Adding strictly correlated electrons to 7 sites of a square lattice

A finite lattice model has any number of electrons, at most one per site. The sites are A (0,0), B (1,0), C (6,0), D (5,1), E (6,1), F (6,2), G (7,2):

  A B         C
            D E
              F G

The Coulomb pair energy 120/r is rounded to w = 120, 85, 60, 54, 29, 24, 24, 22, 20, 20, 19, 16 at squared distances r² = 1, 2, 4, 5, 17, 25, 26, 29, 36, 37, 40, 53. For 0 ≤ x ≤ 0.6 the mean occupations are ρ = A x, B x, C 0.8, D 0.4 + x, E 0.8, F 0.8, G 0.9. A plan is a mixture of configurations (lists of occupied sites) with these means, and V(x) is the least mean repulsion of any plan.

The pair energies are
    B  C  D   E   F   G
A 120 20 24  20  19  16
B     24 29  24  22  19
C        85 120  60  54
D           120  85  54
E               120  85
F                   120

Lower bounds. For a potential u on the sites, let c be the least of repulsion minus summed u over the 128 configurations. Averaging over a plan gives V(x) ≥ c + Σ u_i ρ_i(x), a line of slope u_A + u_B + u_D. Each u below is optimal at the stated x, and a configuration that attains c is in brackets.
1. At x = 0, u = (59, 70, 259, 284, 385, 325, 259) has c = 359 − 1028 = −669 (ACEF) and Σuρ = 1121.9 + 413x, so V ≥ 452.9 + 413x.
2. At x = 0.6, u = (199, 215, 340, 374, 466, 404, 329) has c = 751 − 1861 = −1110 (ABCDFG) and Σuρ = 1413.7 + 788x, so V ≥ 303.7 + 788x.
3. Lines 1 and 2 cross at x ≈ 0.40, where u = (80, 95, 320, 350, 446, 385, 313) has c = 598 − 1509 = −911 (ACDEG) and Σuρ = 1342.5 + 525x, so V ≥ 431.5 + 525x.
4. Lines 1 and 3 cross at x ≈ 0.19, where u = (75, 89, 276, 301, 402, 342, 278) has c = 634 − 1373 = −739 (ACEFG) and Σuρ = 1186.6 + 465x, so V ≥ 447.6 + 465x.
5. Lines 2 and 3 cross at x ≈ 0.49, where u = (99, 114, 339, 369, 465, 404, 329) has c = 1002 − 2005 = −1003 (ACDEFG) and Σuρ = 1410.1 + 582x, so V ≥ 407.1 + 582x.
6. Lines 1 and 4 cross at x ≈ 0.10, where u = (75, 87, 274, 299, 400, 340, 276) has c = 634 − 1365 = −731 (ACEFG) and Σuρ = 1179.2 + 461x, so V ≥ 448.2 + 461x.
7. Lines 3 and 4 cross at x ≈ 0.27, where u = (79, 93, 284, 313, 410, 350, 278) has c = 537 − 1304 = −767 (ACDFG) and Σuρ = 1210.6 + 485x, so V ≥ 443.6 + 485x.
8. Lines 3 and 5 cross at x ≈ 0.43, where u = (83, 98, 323, 353, 449, 388, 313) has c = 673 − 1596 = −923 (ACDEF) and Σuρ = 1350.9 + 534x, so V ≥ 427.9 + 534x.
9. Lines 2 and 5 cross at x ≈ 0.50, where u = (195, 211, 340, 370, 466, 404, 329) has c = 843 − 1945 = −1102 (ABCEFG) and Σuρ = 1412.1 + 776x, so V ≥ 310.1 + 776x.
10. Lines 1 and 6 cross at x ≈ 0.10, where u = (60, 71, 259, 284, 385, 325, 260) has c = 359 − 1029 = −670 (ACEF) and Σuρ = 1122.8 + 415x, so V ≥ 452.8 + 415x.
11. Lines 3 and 7 cross at x ≈ 0.30, where u = (79, 94, 319, 349, 445, 385, 313) has c = 537 − 1445 = −908 (ACDFG) and Σuρ = 1340.5 + 522x, so V ≥ 432.5 + 522x.

Upper bounds. At both ends, and wherever the highest line changes, a plan attains it:
x = 0: 0.5 CEFG + 0.2 CDFG + 0.2 DEG + 0.1 CEF costs 0.5·559 + 0.2·458 + 0.2·259 + 0.1·300 = 452.9.
Lines 1 and 10, x = 0.1/2 = 0.05: 0.45 CEFG + 0.2 CDFG + 0.15 DEG + 0.05 ACEF + 0.05 BCEF + 0.05 CDEG + 0.05 DEFG costs 0.45·559 + 0.2·458 + 0.15·259 + 0.05·359 + 0.05·370 + 0.05·518 + 0.05·584 = 473.55.
Lines 10 and 6, x = 4.6/46 = 0.1: 0.4 CEFG + 0.2 CDFG + 0.1 ADEG + 0.1 BCEF + 0.1 CDEG + 0.1 DEFG costs 0.4·559 + 0.2·458 + 0.1·319 + 0.1·370 + 0.1·518 + 0.1·584 = 494.3.
Lines 6 and 4, x = 0.6/4 = 0.15: 0.2 CDFG + 0.2 CEFG + 0.15 ACEFG + 0.15 CDEG + 0.15 DEFG + 0.1 BCEF + 0.05 BDEG costs 0.2·458 + 0.2·559 + 0.15·634 + 0.15·518 + 0.15·584 + 0.1·370 + 0.05·331 = 517.35.
Lines 4 and 7, x = 4/20 = 0.2: 0.2 ACEFG + 0.2 CDEG + 0.2 CDFG + 0.2 DEFG + 0.1 BCEF + 0.1 BCEFG costs 0.2·634 + 0.2·518 + 0.2·458 + 0.2·584 + 0.1·370 + 0.1·648 = 540.6.
Lines 7 and 11, x = 11.1/37 = 0.3: 0.3 BCEFG + 0.2 ACDFG + 0.2 CDEG + 0.1 ADEFG + 0.1 CDEF + 0.1 DEFG costs 0.3·648 + 0.2·537 + 0.2·518 + 0.1·663 + 0.1·590 + 0.1·584 = 589.1.
Lines 11 and 3, x = 1/3: 4/15 BCEFG + 0.2 ADEFG + 0.2 CDEG + 2/15 ACDFG + 0.1 CDEF + 1/15 BCDFG + 1/30 CDEFG costs (4/15)·648 + 0.2·663 + 0.2·518 + (2/15)·537 + 0.1·590 + (1/15)·552 + (1/30)·903 = 606.5.
Lines 3 and 8, x = 3.6/9 = 0.4: 0.2 ACDEG + 0.2 ADEFG + 0.2 BCDFG + 0.2 BCEFG + 0.1 CDEF + 0.1 CDEFG costs 0.2·598 + 0.2·663 + 0.2·552 + 0.2·648 + 0.1·590 + 0.1·903 = 641.5.
Lines 8 and 5, x = 20.8/48 = 13/30: 0.2 ACDEG + 0.2 BCDFG + 1/6 BCEFG + 2/15 ADEFG + 2/15 CDEFG + 0.1 ACDEF + 1/15 BDEFG costs 0.2·598 + 0.2·552 + (1/6)·648 + (2/15)·663 + (2/15)·903 + 0.1·673 + (1/15)·678 = 659.3.
Lines 5 and 9, x = 97/194 = 0.5: 0.2 ACDEFG + 0.2 ACDEG + 0.2 BCDFG + 0.2 BDEFG + 0.1 ACDEF + 0.1 BCEFG costs 0.2·1002 + 0.2·598 + 0.2·552 + 0.2·678 + 0.1·673 + 0.1·648 = 698.1.
Lines 9 and 2, x = 6.4/12 = 8/15: 7/30 ACDEFG + 0.2 BCDFG + 0.2 BDEFG + 2/15 ACDEG + 0.1 ACDEF + 1/15 ABCEFG + 1/15 BCDEG costs (7/30)·1002 + 0.2·552 + 0.2·678 + (2/15)·598 + 0.1·673 + (1/15)·843 + (1/15)·614 = 21719/30.
x = 0.6: 0.3 ACDEFG + 0.2 ABDEFG + 0.2 BCDEG + 0.2 BCDFG + 0.1 ACDEF costs 0.3·1002 + 0.2·877 + 0.2·614 + 0.2·552 + 0.1·673 = 776.5.
Mixing neighbouring plans attains it in between, so V is exact throughout. Its greatest sag below its end-to-end chord is 27.31, and relative to that the largest gap was 85% with 2 lines, 17% with 3, 12% with 4, 5.0% with 5 or 6, 1.4% with 7 or 8, 0.35% with 9 and 0.34% with 10.

At a kink two potentials are optimal, so their difference stops a combination of counts n from fluctuating:
x | slope | in every optimal plan
0.05 | 413 → 415 | n(ABG) = 1
0.1 | 415 → 461 | 16n(BG) + 15n(ACDEF) = 61
0.15 | 461 → 465 | n(BCDEFG) = 4
0.2 | 465 → 485 | 3n(D) + 2n(CEF) + n(AB) = 7, and also n(ABD) = 1
0.3 | 485 → 522 | 36n(D) + 35n(CEFG) + n(B) = 141, and also n(BD) = 1
1/3 | 522 → 525 | n(ABCDE) = 3
0.4 | 525 → 534 | n(ABCDEF) = 4
13/30 | 534 → 582 | n(ABCDEFG) = 5
0.5 | 582 → 776 | 97n(B) + 96n(A) + n(CDE) = 99, and also n(AB) = 1
8/15 | 776 → 788 | n(ABD) = 2
For any bias b between 582 and 776, V(x) − bx is least at x = 0.5. Of the slope's overall rise of 375, the kinks where the total number is sharp carry 46 at x = 0.1 (four electrons) and 48 at x = 13/30 (five electrons).